Branching on symmetry in a 2-RDM bound: 10 electrons in 7 orbitals of trans-difluorodiazene

trans-difluorodiazene (F₂N₂, SMILES F/N=N/F, with its heavy atoms numbered from the left). It lies in the xy plane. Bond lengths in Å: F1–N2 1.35; N2–N3 1.23. We keep 10 electrons in 7 localized RHF/cc-pVDZ orbitals, and freeze the other 22. Filled in the mean field: 1 = σ(F1–N2), 2 = sp(N2), 3 = sp(N3), 4 = p(F1), 5 = πz(N2–N3). Empty: 6 = πz*(N2–N3), 7 = σ*(F1–N2).

H = Σ h_pq E_pq + ½ Σ (pq|rs)(E_pq E_rs − δ_qr E_ps), where E_pq = a_p†a_q + b_p†b_q, and a and b annihilate up and down electrons. Our bounds are for this finite model, defined by these rounded integrals, with h_pq = h_qp, (pq|rs) = (qp|rs) = (rs|pq) and all others zero. Repulsion integrals under 6 were replaced by their mean field. All energies are in millihartree.
h11 = −5688, h22 = −4661, h33 = −4132, h44 = −4736, h55 = −4434, h66 = −4197, h77 = −4662, h12 = −190, h13 = −5, h14 = 19, h17 = 5, h23 = 74, h24 = −75, h27 = 156, h34 = 3, h37 = 74, h47 = 2, h56 = −306
(11|11) = 861, (11|22) = 481, (11|33) = 290, (11|44) = 707, (11|55) = 410, (11|66) = 425, (11|77) = 742, (22|22) = 807, (22|33) = 288, (22|44) = 329, (22|55) = 484, (22|66) = 511, (22|77) = 567, (33|33) = 807, (33|44) = 245, (33|55) = 484, (33|66) = 511, (33|77) = 303, (44|44) = 911, (44|55) = 296, (44|66) = 311, (44|77) = 605, (55|55) = 556, (55|66) = 551, (55|77) = 451, (66|66) = 572, (66|77) = 470, (77|77) = 728
(12|12) = 21, (14|14) = 49, (15|15) = 11, (16|16) = 11, (17|17) = 216, (25|25) = 40, (26|26) = 56, (27|27) = 55, (35|35) = 40, (36|36) = 56, (37|37) = 7, (47|47) = 27, (56|56) = 175, (57|57) = 15, (67|67) = 20
(11|12) = 28, (11|13) = −16, (11|17) = 91, (11|24) = 6, (11|27) = −67, (11|37) = −24, (11|56) = 107, (22|12) = 12, (22|13) = 8, (22|14) = 15, (22|17) = −139, (22|27) = 16, (22|37) = −22, (22|47) = −6, (22|56) = 167, (33|12) = −6, (33|14) = −16, (33|17) = −34, (33|27) = 11, (33|37) = 44, (33|56) = −167, (44|13) = −18, (44|17) = 212, (44|27) = −54, (44|34) = 9, (44|37) = −22, (44|47) = 10, (44|56) = 51, (55|13) = 6, (55|14) = −8, (55|17) = −93, (55|23) = −11, (55|27) = 11, (66|12) = 8, (66|17) = −93, (66|23) = −7, (77|12) = 20, (77|13) = −8, (77|27) = −40, (77|37) = −24, (77|56) = 129
(12|14) = 7, (12|17) = −18, (12|27) = −30, (12|56) = 12, (13|17) = −13, (14|27) = −6, (14|47) = 32, (14|56) = 7, (15|16) = 10, (15|25) = 7, (15|26) = 10, (15|57) = −12, (15|67) = −13, (16|25) = 9, (16|26) = 12, (16|57) = −12, (16|67) = −13, (17|27) = −11, (17|56) = −47, (23|27) = −6, (25|26) = 46, (25|57) = −8, (25|67) = −11, (26|36) = −7, (26|57) = −10, (26|67) = −14, (27|56) = −10, (35|36) = −46, (37|56) = −21, (57|67) = 16

We want a narrow window on the energy E of the lowest singlet. Does symmetry help more than further positivity conditions? The variational 2-RDM (two-electron reduced density matrix) lower bound, or bootstrap, is a semidefinite program. Its unknowns are the one- and two-body moments (expectation values), and it minimizes ⟨H⟩ under conditions that the true state meets. The moments that it finds, the minimizer, need not be those of any state. They can be taken real, and averaged over spin rotations and the changes of orbitals' signs that leave H unchanged. We start with the sum rules ⟨N⟩ = 10, ⟨E_pq N⟩ = 10⟨E_pq⟩ and ⟨S²⟩ = 0, and with ⟨O†O⟩ ≥ 0 for every O that removes two electrons (the P condition), adds two (Q) or moves one (G). Our plan from the start is to branch on a symmetry. In the first step we compare that with some cheap conditions, and then we set a target for the gap. At each later step we try further conditions, going on to larger ones, up to a limit, if none gains much. We shortlist them by their results, and from that list keep the cheapest that meets the target, or else the cheapest that gains at least two thirds as much as the best.

For orbital 1, say, α1 = a1†a1, β1 = b1†b1, α1′ = 1 − α1, n1 = E11, m1 = 2 − n1, S1 is its spin, and z1, s1 and d1 project on zero, single and double occupation. A configuration lists the number of electrons in each orbital. The upper bound comes from a trial state, here the lowest singlet eigenvector, at −27697.882. Its main configurations, with their weights rounded down, are 2222200 93.9%, 2222020 4.1%, 0222202 1.0%, 1222111 0.14%, 2202220 0.13%, 2022220 0.13%. Numbers are computed in floating point unless they are called proved. Proved bounds are rounded outwards. Unproved energies and gains can be off by 1 in their last digit, as we round them so that they add up. Working uses the printed numbers, an expectation value given without working uses the unrounded moments, and a 0 may be a small number rounded.

Step 1. P, Q and G give −27701.011, which leaves a gap of 3.129. We show a few of the moments, rounded, in units of 10⁻⁴. We mostly pick ones that differ a lot from the trial state's, or that a test below depends on.
moment | meaning | trial state | minimizer
m1m5 | holes in σ(F1–N2) times holes in πz(N2–N3) | 37 | 112
m1n6 | holes in σ(F1–N2) times electrons in πz*(N2–N3) | 39 | 141
m1n7 | holes in σ(F1–N2) times electrons in σ*(F1–N2) | 489 | 540
n6n7 | electrons in πz*(N2–N3) times electrons in σ*(F1–N2) | 54 | 201
E21² | a pair from σ(F1–N2) to sp(N2) | 78 | 98
E71² | a pair from σ(F1–N2) to σ*(F1–N2) | −2112 | −2168
E61E75 | electrons from σ(F1–N2) to πz*(N2–N3) and from πz(N2–N3) to σ*(F1–N2) | 73 | 577
Against the trial state, the minimizer changes the terms of H that move no electrons by +4.06. Among the others, it saves most on moving two electrons from σ(F1–N2) and πz(N2–N3) to πz*(N2–N3) and σ*(F1–N2) (−2.37), then a pair from σ(F1–N2) to σ*(F1–N2) (−1.19), then a pair from sp(N2) to σ*(F1–N2) (−1.04).
With K = n6 + n7 electrons excited, ⟨K(K − 1)⟩/⟨K⟩ would be 1 for double excitations alone. It is 1.04 in the trial state and 1.26 in the minimizer, whose excitations come in larger bunches.

To find the numbered tests, we scan thousands of simple inequalities at the minimizer, and pick a few that it breaks, favouring short ones with a large estimated gain.

Erdahl's T1 condition is ⟨O†O + OO†⟩ ≥ 0 for any sum O of products of three annihilators. The three-body terms cancel.
(1) This tests the amplitude for moving a pair from σ(F1–N2) to sp(N2) with the T1 operators u = a1b1a7, v = a2b2a7 and w = a5b5a7, writing (u,v) for ⟨u†v + vu†⟩.
(u,u) = ⟨α1β1α7 + α1′β1′α7′⟩ = ⟨α7 + α1′β1′ − α1′α7 − β1′α7⟩ = 164 + 120 − 136 − 134 = 14
(v,v) = ⟨α2β2α7 + α2′β2′α7′⟩ = ⟨α7 + α2′β2′ − α2′α7 − β2′α7⟩ = 164 + 42 − 32 − 34 = 140
(w,w) = ⟨α5β5α7 + α5′β5′α7′⟩ = ⟨α7 + α5′β5′ − α5′α7 − β5′α7⟩ = 164 + 423 − 32 − 33 = 522
(u,v) = ⟨a2†b2†b1a1⟩ = 49
(u,w) = ⟨a5†b5†b1a1⟩ = 4
(v,w) = ⟨a5†b5†b2a2⟩ = 98
For O = 15u − 6v + w, (O,O) = 225(14) + 36(140) + 522 − 180(49) + 30(4) − 12(98) = −1164, which is impossible. The trial state gives 3149.

T2 is like T1, but for products of a creator followed by two annihilators. Braces limit O to some orbitals. Three sets in braces give the orbitals for each of O's three factors. Doublet or quartet limits O to that spin. We can ask that a few orbitals have a positive reduced density matrix, with only the electron numbers and spins that the other orbitals can complete. Its higher moments are new unknowns, shared with any other condition on those orbitals.
A condition's cost is its number of Lagrange multipliers: one for an equation or inequality, and r(r + 1)/2 for each spin block with r rows, which makes 3724 for P, Q and G. Its least eigenvalue is that of its matrix at the current minimizer, in the moments' units, with a row for each distinct product of operators. Its gain is the rise in the bound when we add it and solve again. A density matrix has a row for each allowed state. Higher moments are chosen to make the least eigenvalue as large as possible, even where kept conditions share them.
To search for good orbitals for a type of condition, we estimate the gains of many choices, solve with up to three of the most promising, and list the best. Other candidates may just take the orbitals of a numbered test. In all we solve with 13 conditions, and list 6.
condition | cost | least eigenvalue | gain
(1) with any coefficients | 6 | −4.7 | 0.035
T1 on {1,2,5,7} | 220 | −8.3 | 0.148
quartet T2 on {1,5,6,7} | 300 | −27 | 0.506
density matrix of {1,2,5,7} | 507 | −1.2 | 1.390
T2 on {1,5,7}†{1}{2,3,5,6,7} | 585 | −13 | 0.574
quartet T2 on {1,2,3,5,6,7}†{1,6,7}{5,6,7} | 666 | −30 | 0.969

Now consider symmetry. Every term of H changes the number of electrons in {5,6} by an even amount, so an eigenstate can be taken to have a definite parity there, which is that of the number of singly occupied orbitals.
{5,6} is even in the trial state, which requires s5 − s6 = 0. The minimizer has ⟨s5 − s6⟩ = 37 − 38 = −1, which shows that it mixes in the other parity.

We can add the density matrix of such a set with both parities, or branch: solve once with only its even states and once with only its odd ones, and take the lower of the two bounds.
orbitals | both parities | even | odd | gain
{5,6} | −27701.011 | −27700.560 | −27395.186 | 0.451
As planned, we branch on {5,6}, which gains less than the best of the conditions above, even though we put a low cap on their cost. Adding all of T1 instead would gain 1.107 at a cost of 6958. The odd branch is already above the trial state, so only the even one needs more work, and its gap is 2.678. We set a target of 0.3. From now on, a density matrix keeps only the states that can occur in that branch.

Step 2.
moment | meaning | trial state | minimizer
d6 | πz*(N2–N3) doubly occupied | 447 | 466
m1n6 | holes in σ(F1–N2) times electrons in πz*(N2–N3) | 39 | 124
n6n7 | electrons in πz*(N2–N3) times electrons in σ*(F1–N2) | 54 | 178
E51E76 | electrons from σ(F1–N2) to πz(N2–N3) and from πz*(N2–N3) to σ*(F1–N2) | 206 | 381
E61E75 | electrons from σ(F1–N2) to πz*(N2–N3) and from πz(N2–N3) to σ*(F1–N2) | 73 | 508
⟨K(K − 1)⟩/⟨K⟩ is 1.24, against 1.04 in the trial state.

The negative eigenvalues of the whole T2 matrix, over spin orbitals, add up to −2483 in those units, with most weight on products of the orbitals 6†17 (5%), 7†67 (5%), 7†57 (4%) and 7†17 (4%).

(2) This tests the amplitude for moving two electrons from σ(F1–N2) and πz*(N2–N3) to πz(N2–N3) and σ*(F1–N2) with the T2 operators u = b6†a5a6, v = b6†a1a7 and w = b7†a1a6.
(u,u) = ⟨α5α6β6′ + α5′α6′β6⟩ = ⟨α6 − α5′α6 + α5′β6 − α6β6⟩ = 481 − 438 + 431 − 466 = 8
(v,v) = ⟨α1β6′α7 + α1′β6α7′⟩ = ⟨α7 + α1′β6 − α1′α7 − β6α7⟩ = 163 + 31 − 134 − 48 = 12
(w,w) = ⟨α1α6β7′ + α1′α6′β7⟩ = ⟨α6 − α1′α6 + α1′β7 − α6β7⟩ = 481 − 31 + 132 − 48 = 534
(u,v) = ⟨a1†a7†a6a5⟩ = 0
(u,w) = ⟨−a5†b7†b6a1⟩ = −90
(v,w) = ⟨−a7†b7†b6a6⟩ = −48
For O = 6u + v + w, (O,O) = 36(8) + 12 + 534 + 12(0) + 12(−90) + 2(−48) = −342, which is impossible. The trial state gives 296. Mixing in 342/638 ≈ 54% of the trial state would repair it, so alone it can close at most that much of the gap.

T2′ extends T2 by letting each of its two squares add its own single annihilators, on any of the same orbitals, to O.
We solve with 9 conditions, and list 6.
condition | cost | least eigenvalue | gain
(2) alone | 1 | – | 0.173
density matrix of {1,5,6,7} | 161 | −6.7 | 1.267
density matrices of {1,2,3}, {1,2,5} and {1,2,7} | 262 | −1.3 | 0.510
density matrix of {1,2,5,7} | 375 | −1.1 | 1.131
T2 on {1,2,3,7}†{1,7}{5,6} | 664 | −36 | 0.540
T2′ on {5,6}†{5,6}{1,2,7} | 673 | −45 | 0.411
We keep the density matrix of {1,5,6,7}, and the gap falls to 1.411.

Step 3. The unit is now 10⁻⁵.
moment | meaning | trial state | minimizer
z2 | sp(N2) empty | 266 | 333
m2n6 | holes in sp(N2) times electrons in πz*(N2–N3) | 635 | 1002
n6n7 | electrons in πz*(N2–N3) times electrons in σ*(F1–N2) | 541 | 1184
E21 | an electron from σ(F1–N2) to sp(N2) | 522 | 594
E72² | a pair from sp(N2) to σ*(F1–N2) | −7133 | −8399

The negative eigenvalues of T1 add up to −658, led by 266 (20%), 566 (17%), 277 (12%) and 177 (11%). Those of T2 add up to −11198, led by 2†26 (3%), 7†67 (3%), 5†26 (3%) and 1†26 (3%).

(3) This tests the amplitude for moving an electron from σ(F1–N2) to sp(N2) with the T2 operators u = b2†a2a5, v = b1†a2a5 and w = b2†a1a5.
(u,u) = ⟨α2β2′α5 + α2′β2α5′⟩ = ⟨β2′ − α2′β2′ + α2′α5′ − β2′α5′⟩ = 397 − 333 + 22 − 43 = 43
(v,v) = ⟨β1′α2α5 + β1α2′α5′⟩ = ⟨β1′ − β1′α2′ − β1′α5′ + α2′α5′⟩ = 1312 − 82 − 162 + 22 = 1090
(w,w) = ⟨α1β2′α5 + α1′β2α5′⟩ = ⟨β2′ − α1′β2′ + α1′α5′ − β2′α5′⟩ = 397 − 82 + 85 − 43 = 357
(u,v) = ⟨−b2†b1 + b2†b1α2′ + b2†b1α5′⟩ = −297 + 70 + (−35) = −262
(u,w) = ⟨a2†a1β2′ − a2†a1α5′⟩ = 70 − 3 = 67
(v,w) = ⟨−a2†b2†b1a1⟩ = −464
For O = 3u + v + w, (O,O) = 9(43) + 1090 + 357 + 6(−262) + 6(67) + 2(−464) = −264, which is impossible. The trial state gives 144.

We solve with 10 conditions, and list 6.
condition | cost | least eigenvalue | gain
(3) with any coefficients | 6 | −28 | 0.078
T1 on {1,2,3} | 37 | 98116 | 0.000
T2 on {1,2}†{5}{1,2} | 46 | −30 | 0.078
density matrix of {1,2,5} | 80 | −5.4 | 0.215
T2′ on {1,2}†{5}{1,2} | 115 | −30 | 0.078
density matrices of {1,2,3}, {1,2,5} and {1,2,7} | 262 | −6.5 | 0.394
We keep the density matrices of {1,2,3}, {1,2,5} and {1,2,7}, and the gap falls to 1.017.

Step 4.
moment | meaning | trial state | minimizer
m2m4 | holes in sp(N2) times holes in p(F1) | 5 | 133
m4n6 | holes in p(F1) times electrons in πz*(N2–N3) | 8 | 161
n6n7 | electrons in πz*(N2–N3) times electrons in σ*(F1–N2) | 541 | 984
E41² | a pair from σ(F1–N2) to p(F1) | 337 | 416
E71E65 | electrons from σ(F1–N2) to σ*(F1–N2) and from πz(N2–N3) to πz*(N2–N3) | 6232 | 6734
Against the trial state, the minimizer changes the terms of H that move no electrons by +2.08. Among the others, it saves most on moving two electrons from σ(F1–N2) and πz(N2–N3) to πz*(N2–N3) and σ*(F1–N2) (−0.46), then a pair from sp(N2) to σ*(F1–N2) (−0.46), then two electrons from sp(N3) and πz(N2–N3) to πz*(N2–N3) and σ*(F1–N2) (−0.30).

The negative eigenvalues of T1 add up to −482, led by 566 (18%), 266 (17%), 177 (12%) and 567 (11%). Those of T2 add up to −8360, led by 2†26 (4%), 7†67 (4%), 6†56 (4%) and 5†56 (3%).

(4) This tests the amplitude for moving a pair from σ(F1–N2) to p(F1) with the T2 operators u = b4†a1a2, v = b4†a2a4, w = b1†a1a2 and x = b1†a2a4.
(u,u) = ⟨α1α2β4′ + α1′α2′β4⟩ = ⟨β4′ + α1′α2′ − α1′β4′ − α2′β4′⟩ = 53 + 8 − 2 − 37 = 22
(v,v) = ⟨α2α4β4′ + α2′α4′β4⟩ = ⟨β4′ + α2′α4′ − α2′β4′ − α4′β4′⟩ = 53 + 30 − 37 − 40 = 6
(w,w) = ⟨α1β1′α2 + α1′β1α2′⟩ = ⟨β1′ − α1′β1′ + α1′α2′ − β1′α2′⟩ = 1292 − 1152 + 8 − 58 = 90
(x,x) = ⟨β1′α2α4 + β1α2′α4′⟩ = ⟨β1′ − β1′α2′ − β1′α4′ + α2′α4′⟩ = 1292 − 58 − 2 + 30 = 1262
(u,v) = ⟨a4†a1α2′ − a4†a1β4′⟩ = 9 − (−3) = 12
(u,w) = ⟨−b4†b1 + b4†b1α1′ + b4†b1α2′⟩ = −(−38) + (−20) + 1 = 19
(u,x) = ⟨a4†b4†b1a1⟩ = 208
(v,w) = ⟨a1†b4†b1a4⟩ = 0
(v,x) = ⟨−b4†b1 + b4†b1α2′ + b4†b1α4′⟩ = −(−38) + 1 + (−3) = 36
(w,x) = ⟨−a4†a1β1′ + a4†a1α2′⟩ = −(−20) + 9 = 29
For O = 7u − 3v − w − x, (O,O) = 49(22) + 9(6) + 90 + 1262 − 42(12) − 14(19) − 14(208) + 6(0) + 6(36) + 2(29) = −924, which is impossible. The trial state gives 319. So alone it can close at most 924/1243 ≈ 74% of the gap.

We solve with 24 conditions, and list 12.
condition | cost | least eigenvalue | gain
(4) alone | 1 | – | 0.014
density matrix of {1,2,5} | 80 | 0.14 | 0.000
(4) for every choice of orbitals | 210 | – | 0.014
T1 on {1,2,4,7} | 220 | −3.2 | 0.000
density matrices of {1,2,4}, {1,3,7} and {2,3,7} | 273 | −3.0 | 0.135
density matrix of {1,2,3,7} | 507 | −2.3 | 0.154
T2′ on {1,2,4} | 606 | −20 | 0.026
T1 on {1,2,3,4,7} | 875 | −21 | 0.015
T2′ on {1,2,3,5}†{6,7}{3,6,7} | 1068 | −26 | 0.151
T1 on {1,2,3,5,6,7} | 2695 | −79 | 0.052
T2′ on {1,2,5,6,7}†{5,6,7}{2,5,6,7} | 4120 | −77 | 0.314
T1 on {1,5,6,7}{1,2,5,6,7}{2,3,4,5,6,7} | 4381 | −34 | 0.009
The last addition has cut the gain of the density matrix of {1,2,5} from 0.215 to 0.000. We keep T2′ on {1,2,5,6,7}†{5,6,7}{2,5,6,7}, and the gap falls to 0.703.

Step 5. The unit is now 10⁻⁴.
moment | meaning | trial state | minimizer
m3 | holes in sp(N3) | 37 | 44
m2n6 | holes in sp(N2) times electrons in πz*(N2–N3) | 64 | 80
n6n7 | electrons in πz*(N2–N3) times electrons in σ*(F1–N2) | 54 | 83
E71E65 | electrons from σ(F1–N2) to σ*(F1–N2) and from πz(N2–N3) to πz*(N2–N3) | 623 | 673
E73E65 | electrons from sp(N3) to σ*(F1–N2) and from πz(N2–N3) to πz*(N2–N3) | 507 | 576

The negative eigenvalues of T1 add up to −25, led by 177 (23%), 567 (15%), 277 (14%) and 566 (13%). Those of T2 add up to −480, led by 5†56 (4%), 6†56 (4%), 2†46 (3%) and 3†56 (3%).

We solve with 8 conditions, and list 6.
condition | cost | least eigenvalue | gain
density matrix of {1,2,4,7} | 507 | −0.19 | 0.089
density matrix of {1,2,3,7} | 507 | −0.17 | 0.103
T2 on {2,3,4,6,7}†{4,6}{2,4,5,6,7} | 3870 | −1.4 | 0.008
T1 on {1,5,6,7}{1,2,5,6,7}{2,3,4,5,6,7} | 4381 | −2.2 | 0.008
all of T1 | 6958 | −5.9 | 0.083
quartet T2 | 10878 | −6.3 | 0.395
We keep quartet T2, and the gap falls to 0.308.

Step 6.
moment | meaning | trial state | minimizer
m3 | holes in sp(N3) | 37 | 41
n6n7 | electrons in πz*(N2–N3) times electrons in σ*(F1–N2) | 54 | 64
S3·S7 | spin correlation of sp(N3) and σ*(F1–N2) | −6 | −8
E65 | an electron from πz(N2–N3) to πz*(N2–N3) | −45 | −49
E73E65 | electrons from sp(N3) to σ*(F1–N2) and from πz(N2–N3) to πz*(N2–N3) | 507 | 561

The negative eigenvalues of T2 add up to −55, led by 5†56 (15%), 6†56 (11%), 5†36 (5%) and 5†55 (4%).

We solve with 5 conditions, and list 4.
condition | cost | least eigenvalue | gain
density matrix of {1,2,4,7} | 507 | −0.04 | 0.021
density matrix of {1,2,3,7} | 507 | −0.03 | 0.020
T2′ on {1,2,3,5,6,7}†{5,6,7}{1,3,5,6} | 10263 | −5.2 | 0.067
T2 on {1,3,5,6,7}†{5,6,7}{1,2,3,5,6} | 10345 | −3.0 | 0.039
We keep the density matrix of {1,2,4,7}, and the gap falls to 0.287.

That meets the target. Without branching, the same additions and the density matrix of {5,6} with both parities would leave 0.351. For comparison, the even branch would leave 1.877 with all of T1 at a cost of 6958, or 0.035 with all of T2′ at a cost of 74781.

For the conditions that we kept, the Lagrange multipliers write H as a constant plus terms with nonnegative expectation values (a sum-of-squares certificate, too long to print). Rounding them and the trial state, checking in exact arithmetic and rounding the result outwards proves that the odd branch is at least −27395.186, and that −27698.169 ≤ E ≤ −27697.881.
Evaluating the certificate in the trial state shows where the remaining gap is, rounded so as to add up: 0.011 in P, 0.027 in Q, 0.109 in G, 0.010 in the density matrix of {1,5,6,7}, 0.003 in the density matrices of {1,2,3}, {1,2,5} and {1,2,7}, 0.018 in T2′ on {1,2,5,6,7}†{5,6,7}{2,5,6,7}, 0.102 in quartet T2 and 0.007 in the density matrix of {1,2,4,7}. The other condition has under 0.001.